Is the CCSD density matrix that of any state? FCO⁺ with C–F at 1.7 Å, (12e, 10o)

The model geometry is linear, with these bond lengths in Å: C–O 1.12; C–F 1.19. From there C–F is set to 1.7 Å, the pieces moving rigidly. H is the Coulomb Hamiltonian of 12 electrons in the 10 natural orbitals of a ¹A₁ CASSCF/cc-pVDZ solution, with 5 inner orbitals (5 a₁) kept full. This finite model is defined by its integrals in double precision, and its lower bounds say nothing about the continuum.

Orbitals (C2v labels; main atomic weights):
1 (b₁), 2 (b₂): F 2pπ
3 (a₁): σ(C–O); O 2p 66%, C 2s 20%
4 (b₁), 5 (b₂): π(C–O); O 2p 67%, C 2p 31%
6 (a₁): σ(C–F); F 2p 52%, C 2s 22%
7 (a₁): σ*(C–F); F 2p 46%, C 2s 33%
8 (b₁), 9 (b₂): π*(C–O); C 2p 64%, O 2p 31%
10 (a₁): σ*(C–O); C 2p 32%, O 2p 19%, C 2s 17%, non-valence 15%

The determinant Φ with occupations |2222220000⟩ lies at −211.6439 hartree. E is H's lowest singlet eigenvalue, in millihartree (mEh) from there, and −E will be called the correlation energy. Which positivity conditions do the CCSD moments break, and does that take the CCSD energy below E?

Energy bounds are rounded outwards (lower ones down, upper ones up), and the Hartree–Fock, MP2, CCSD and CCSD(T) energies towards E. The bounds' gaps, and the percentages that follow, come from the printed numbers.

⟨H⟩ is linear in the one- and two-electron density matrices (the moments), so its minimum under conditions that every state obeys is a lower bound, here certified in interval arithmetic. The minimizing moments are called the optimum. With annihilators a, occupations n = a†a and their total N, ⟨B†B⟩ ≥ 0 for any linear combination B of monomials aa (D), a†a† (Q) or a†a (G). For aaa (T1) or a†aa (T2), the three-electron terms cancel in ⟨B†B + BB†⟩ ≥ 0. The moments are spin-invariant, and obey the sum rules ⟨X(N − 12)⟩ = ⟨XS_z⟩ = 0 for X = 1 or a†a.

Full CI (3,588 ¹A₁ functions) gives a state Ψ with the leading weights |2222220000⟩ 0.858, |2222202000⟩ 0.060, |2221120110⟩ 0.016, |2220220200⟩ 0.013, |2222020020⟩ 0.013, |2211220101⟩ 0.0049. Ψ proves E ≤ −229.154 and is numerically exact, so a lower bound's gap to that is its own slack. MP2, CCSD (iterated from the CISD amplitudes) and CCSD(T) are floating-point values for the same H, on the restricted Hartree–Fock solution that Φ relaxes to. Its HOMO–LUMO gap is 0.70 hartree. In mEh from Φ, it lies at −2.035, MP2 at −200.486, CCSD at −224.038 and CCSD(T) at −227.466.

The CCSD moments are symmetrized matrix elements between its left (Λ) and right states. They obey the sum rules and give its energy, but since the two states differ, squares need not be positive. Like the optima, they are uncertified. In this selection, n with no arrow counts both spins, and S is an orbital's spin.
rounded mean of | Ψ | CCSD | DQG+T1+T2 | DQG
n₁, n₂ | 1.995 | 1.996 | 1.995 | 1.988
n₃ | 1.976 | 1.978 | 1.976 | 1.972
n₄, n₅ | 1.939 | 1.943 | 1.936 | 1.924
n₆ | 1.856 | 1.859 | 1.854 | 1.848
n₇ | 0.151 | 0.146 | 0.153 | 0.179
n₈, n₉ | 0.065 | 0.059 | 0.067 | 0.077
n₁₀ | 0.020 | 0.019 | 0.020 | 0.024
a†₇↑a†₇↓a₆↓a₆↑ | −0.243 | −0.243 | −0.243 | −0.241
a†₈↑a†₈↓a₄↓a₄↑ | −0.118 | −0.116 | −0.120 | −0.128
a†₁₀↑a†₁₀↓a₃↓a₃↑ | −0.045 | −0.045 | −0.046 | −0.061
S₄·S₈ | −0.016 | −0.014 | −0.015 | −0.014
S₃·S₁₀ | −0.007 | −0.007 | −0.007 | −0.007

An eigenvalue is the least value of a condition's mean square over B with coefficients of norm 1. For the CCSD moments:
condition | eigenvalue | its operator B
D | −0.00030 | 0.70 a₈↓a₈↑ − 0.70 a₉↓a₉↑ + …
Q | −0.00035 | 0.60 a†₄↑a†₄↓ + 0.60 a†₅↑a†₅↓ − 0.42 a†₆↑a†₆↓ + 0.19 a†₃↑a†₆↓ − 0.19 a†₃↓a†₆↑ + …
G | −0.00049 | 0.40 a†₄↑a₈↑ − 0.40 a†₄↓a₈↓ − 0.40 a†₅↑a₉↑ + 0.40 a†₅↓a₉↓ + 0.38 a†₆↑a₇↑ + …
T1 | −0.00008 | 0.53 a₈↑a₇↓a₁↑ + 0.53 a₉↑a₇↓a₂↑ − 0.43 a₈↓a₇↑a₁↑ − 0.43 a₉↓a₇↑a₂↑ − 0.11 a₈↑a₇↑a₁↓ + …
T2 | −0.00078 | 0.44 n₇↓a₇↑ − 0.40 n₆↑a₇↑ − 0.32 n₆↓a₇↑ + 0.30 a†₇↓a₆↓a₆↑ + 0.17 a†₄↑a₈↑a₃↑ + …

CCSD violates D, for example on orbitals 4, 5 [π(C–O)] and 8, 9 [π*(C–O)]. Take B₁ = a₅↓a₄↑, B₂ = a₅↑a₄↓ and B₃ = a₉↓a₈↑.
rounded mean of | Ψ | CCSD
B₁†B₁ = n₄↑n₅↓ | 0.94689 | 0.94972
B₂†B₂ = n₄↓n₅↑ | 0.94689 | 0.94972
B₃†B₃ = n₈↑n₉↓ | 0.00833 | 0.00642
B₁†B₂ = a†₄↑a†₅↓a₅↑a₄↓ | −0.00419 | −0.00431
B₁†B₃ = a†₄↑a†₅↓a₉↓a₈↑ | 0.07723 | 0.07410
B₂†B₃ = a†₄↓a†₅↑a₉↓a₈↑ | −0.02761 | −0.02842
For B = 2B₁ − B₂ − 27B₃, the last column gives ⟨B†B⟩ = 4×0.94972 + 0.94972 + 729×0.00642 + 4×0.00431 − 108×0.07410 − 54×0.02842 = −0.09146, against 0.99200 in Ψ.

CCSD violates Q, for example on orbitals 4, 5 [π(C–O)] and 8, 9 [π*(C–O)]. Take B₁ = a†₈↑a†₉↓, B₂ = a†₈↓a†₉↑ and B₃ = a†₄↑a†₅↓.
rounded mean of | Ψ | CCSD
B₁†B₁ = (1−n₈↑)(1−n₉↓) = 1 − n₈↑ − n₉↓ + n₈↑n₉↓ | 0.94369 | 0.94752
B₂†B₂ = (1−n₈↓)(1−n₉↑) = 1 − n₈↓ − n₉↑ + n₈↓n₉↑ | 0.94369 | 0.94752
B₃†B₃ = (1−n₄↑)(1−n₅↓) = 1 − n₄↑ − n₅↓ + n₄↑n₅↓ | 0.00818 | 0.00641
B₁†B₂ = a₉↓a₈↑a†₈↓a†₉↑ = a†₈↓a†₉↑a₉↓a₈↑ | −0.00418 | −0.00431
B₁†B₃ = a₉↓a₈↑a†₄↑a†₅↓ = a†₄↑a†₅↓a₉↓a₈↑ | 0.07723 | 0.07410
B₂†B₃ = a₉↑a₈↓a†₄↑a†₅↓ = a†₄↑a†₅↓a₉↑a₈↓ | −0.02761 | −0.02842
For B = 2B₁ − B₂ − 26B₃, the last column gives ⟨B†B⟩ = 4×0.94752 + 0.94752 + 676×0.00641 + 4×0.00431 − 104×0.07410 − 52×0.02842 = −0.09624, against 0.79721 in Ψ.

CCSD violates G, for example on orbitals 4, 5 [π(C–O)] and 8, 9 [π*(C–O)]. Take B₁ = a†₈↑a₅↓, B₂ = a†₉↑a₄↓ and B₃ = a†₄↑a₉↓.
rounded mean of | Ψ | CCSD
B₁†B₁ = n₅↓(1−n₈↑) = n₅↓ − n₅↓n₈↑ | 0.94470 | 0.94799
B₂†B₂ = n₄↓(1−n₉↑) = n₄↓ − n₄↓n₉↑ | 0.94470 | 0.94799
B₃†B₃ = (1−n₄↑)n₉↓ = n₉↓ − n₄↑n₉↓ | 0.00767 | 0.00578
B₁†B₂ = a†₅↓a₈↑a†₉↑a₄↓ = −a†₅↓a†₉↑a₈↑a₄↓ | −0.00208 | −0.00209
B₁†B₃ = a†₅↓a₈↑a†₄↑a₉↓ = −a†₄↑a†₅↓a₉↓a₈↑ | −0.07723 | −0.07410
B₂†B₃ = a†₄↓a₉↑a†₄↑a₉↓ = −a†₄↑a†₄↓a₉↓a₉↑ | 0.01362 | 0.01367
For B = 4B₁ − B₂ + 48B₃, the last column gives ⟨B†B⟩ = 16×0.94799 + 0.94799 + 2304×0.00578 + 8×0.00209 − 384×0.07410 − 96×0.01367 = −0.31705, against 2.78438 in Ψ.

CCSD violates T1, for example on orbitals 1 [F 2pπ], 3 [σ(C–O)], 4 [π(C–O)], 6 [σ(C–F)], 7 [σ*(C–F)] and 8 [π*(C–O)]. Take B₁ = a₄↑a₃↑a₁↑, B₂ = a₆↑a₄↑a₁↑ and B₃ = a₈↑a₇↑a₁↑ (braces are anticommutators).
rounded mean of | Ψ | CCSD
{B₁†, B₁} = n₁↑n₃↑n₄↑ + (1−n₁↑)(1−n₃↑)(1−n₄↑) = 1 − n₁↑ − n₃↑ − n₄↑ + n₁↑n₃↑ + n₁↑n₄↑ + n₃↑n₄↑ | 0.956745 | 0.959770
{B₂†, B₂} = n₁↑n₄↑n₆↑ + (1−n₁↑)(1−n₄↑)(1−n₆↑) | 0.897885 | 0.900112
{B₃†, B₃} = n₁↑n₇↑n₈↑ + (1−n₁↑)(1−n₇↑)(1−n₈↑) | 0.002494 | 0.000210
{B₁†, B₂} = −[n₁↑n₄↑ − (1−n₁↑)(1−n₄↑)]a†₃↑a₆↑ = (1 − n₁↑ − n₄↑)a†₃↑a₆↑ | −0.000493 | −0.001067
{B₁†, B₃} = [n₁↑ + (1−n₁↑)]a†₃↑a†₄↑a₈↑a₇↑ = a†₃↑a†₄↑a₈↑a₇↑ | −0.011340 | −0.010042
{B₂†, B₃} = [n₁↑ + (1−n₁↑)]a†₄↑a†₆↑a₈↑a₇↑ = a†₄↑a†₆↑a₈↑a₇↑ | 0.008844 | 0.009893
For B = B₁ − B₂ + 87B₃, the last column gives ⟨B†B + BB†⟩ = 0.959770 + 0.900112 + 7569×0.000210 + 2×0.001067 − 174×0.010042 − 174×0.009893 = −0.017184, against 17.220686 in Ψ.

The lower bounds L are:
conditions | L | gap over −E | seconds
DQ | −1621.955 | 608% | 0.5
DQG | −252.361 | 10% | 0.5
DQG+T1 | −242.206 | 5.7% | 1.6
DQG+T1+T2 | −230.943 | 0.78% | 12
Each comes with an identity ⟨H⟩ − L = a sum of squares, which holds for any moments that obey the sum rules. Split by condition, the certificates found give, in mEh:
certificate | moments | D | Q | G | T1 | T2 | rounding | ⟨H⟩ − L
DQ | Ψ | 251.542 | 1141.258 | – | – | – | 0.001 | 1392.801
DQ | CCSD | 246.835 | 1151.082 | – | – | – | 0.000 | 1397.917
DQG | Ψ | 2.564 | 3.688 | 16.955 | – | – | 0.000 | 23.207
DQG | CCSD | 2.543 | 3.652 | 22.127 | – | – | 0.001 | 28.323
DQG+T1 | Ψ | 0.176 | 1.351 | 6.452 | 5.072 | – | 0.001 | 13.052
DQG+T1 | CCSD | 0.095 | 1.069 | 12.113 | 4.891 | – | 0.000 | 18.168
DQG+T1+T2 | Ψ | 0.000 | 0.037 | 0.576 | 0.000 | 1.176 | 0.000 | 1.789
DQG+T1+T2 | CCSD | 0.000 | 0.097 | 2.765 | 0.000 | 4.043 | 0.000 | 6.905

CCSD is at least 5.116 mEh above E (about 2.2% of −E), although no state has its moments. CCSD(T) is at least 1.688 mEh above E (about 0.74% of −E). MP2 is at least 28.668 mEh above E (about 13% of −E).